Consistent marginals for a spin-½ chain with XXZ and X terms

Each site n ∈ ℤ has a spin ½, with Pauli matrices Xₙ, Yₙ, Zₙ, and

H = Σₙ [−XₙXₙ₊₁Zₙ₊₂ + Xₙ].

Bound the ground-state energy per site, e, by requiring a cluster's density matrix to look translation invariant.

Gaps and percentages come from the printed, rounded numbers, unless stated otherwise.

On sites 1…4, sharing each term equally among its copies gives

K = −(1/2) (X₁X₂Z₃ + X₂X₃Z₄) + (1/4) (X₁ + X₂ + X₃ + X₄),

whose translates add up to H. The lowest of the 16 levels of K is −1.5. So e ≥ −1.5 (bounds are verified and rounded outwards). Averaged over translations, the true state has the same reduced density matrix (marginal) on sites 1, 2, 3 and on 2, 3, 4, and minimizing ⟨K⟩ under that condition raises the bound to −1.339. To see what matters, each row below requires one more operator to have the same mean on all its copies in the cluster. Each was picked for its gain and simplicity, from up to 13 tried at that step.

operator | copies' means in the previous optimal density matrix | e ≥ | part of the full gain so far | lost if only this row is dropped (from unrounded values)
Xₙ | −1.00, −1.00, −0.67, −0.67 | −1.367 | 83% | 5%
XₙZₙ₊₁ | 0.00, −0.46, −0.46 | −1.355 | 90% | 8%
Zₙ | 0.00, 0.35, 0.40, 0.46 | −1.346 | 96% | 5%
ZₙZₙ₊₁ | 0.09, 0.17, 0.08 | −1.342 | 98% | 3%

The multipliers of these conditions add terms that cancel between translates. Rounded, they give the certificate

K′ = −0.5 X₁X₂Z₃ − 0.5 X₂X₃Z₄ − 0.015 X₁ + 0.51 X₂ + 0.505 X₃ + 0.295 X₁Z₂ − 0.135 X₂Z₃ − 0.16 X₃Z₄ − 0.07 Z₂ − 0.12 Z₃ + 0.19 Z₄ − 0.05 Z₁Z₂ + 0.065 Z₂Z₃ − 0.015 Z₃Z₄.

The lowest of the 16 levels of K′ is −1.3432. So e ≥ −1.344. The last row's −1.342 uses the multipliers before rounding, and the full −1.339 uses all the conditions, in separate certificates.

Matrix-product states of bond dimension χ give e ≤ −1.284 (χ = 2) and −1.2955 (χ = 4 to 32). The best product state found has −1.2534, so the correlation energy is about 0.0421. The table's three lower bounds impose no condition, equal means for the terms of H, and equal marginals. The gap from the third to −1.2955 is given relative to the correlation energy.

cluster | states | no condition | terms of H | marginals | gap | time
1, 2, 3 | 8 | −1.721 | −1.415 | −1.415 | 284% | 0.02 s
1…4 | 16 | −1.5 | −1.367 | −1.339 | 103% | 0.02 s
1…5 | 32 | −1.412 | −4/3 | −1.3008 | 13% | 0.04 s
1…6 | 64 | −1.387 | −1.322 | −1.2970 | 3.6% | 0.3 s
1…7 | 128 | −1.371 | −1.315 | −1.2966 | 2.6% | 3 s

Hence −1.2966 ≤ e ≤ −1.2955. The lower bound comes from the marginals on sites 1…7, by a separate certificate that is not printed. On sites 1…7, operators outside H close 94% of the gap left at −1.315.

uncertified mean | optimum on 4 spins | on 7 | trial state
XₙXₙ₊₁Zₙ₊₂ | 0.517 | 0.428 | 0.424
Xₙ | −0.822 | −0.868 | −0.871
XₙZₙ₊₁ | −0.395 | −0.421 | −0.419
Zₙ | 0.389 | 0.417 | 0.417
ZₙZₙ₊₁ | 0.171 | 0.108 | 0.108

The optimum has entropy under 0.01 bits on sites 1…4 but 0.27 on 1, 2, 3, a drop that no translation-invariant state can have. On 1…7 the drop is 0.13 bits.

With coefficient g on O = Xₙ, equal marginals within sites 1…6 and freshly optimized trial states with χ ≤ 16 give:

g | e ≥ | e ≤ | product state | gap | ⟨O⟩ at the optimum | in the trial state
0.25 | −0.689 | −0.675 | −0.593 | 17% | −0.681 | −0.762
0.5 | −0.8777 | −0.8732 | −0.8082 | 6.9% | −0.799 | −0.813
1 | −1.2970 | −1.2955 | −1.2534 | 3.6% | −0.869 | −0.871
1.5 | −1.74143 | −1.74083 | −1.71290 | 2.1% | −0.907 | −0.907
2 | −2.20131 | −2.20103 | −2.18210 | 1.5% | −0.931 | −0.932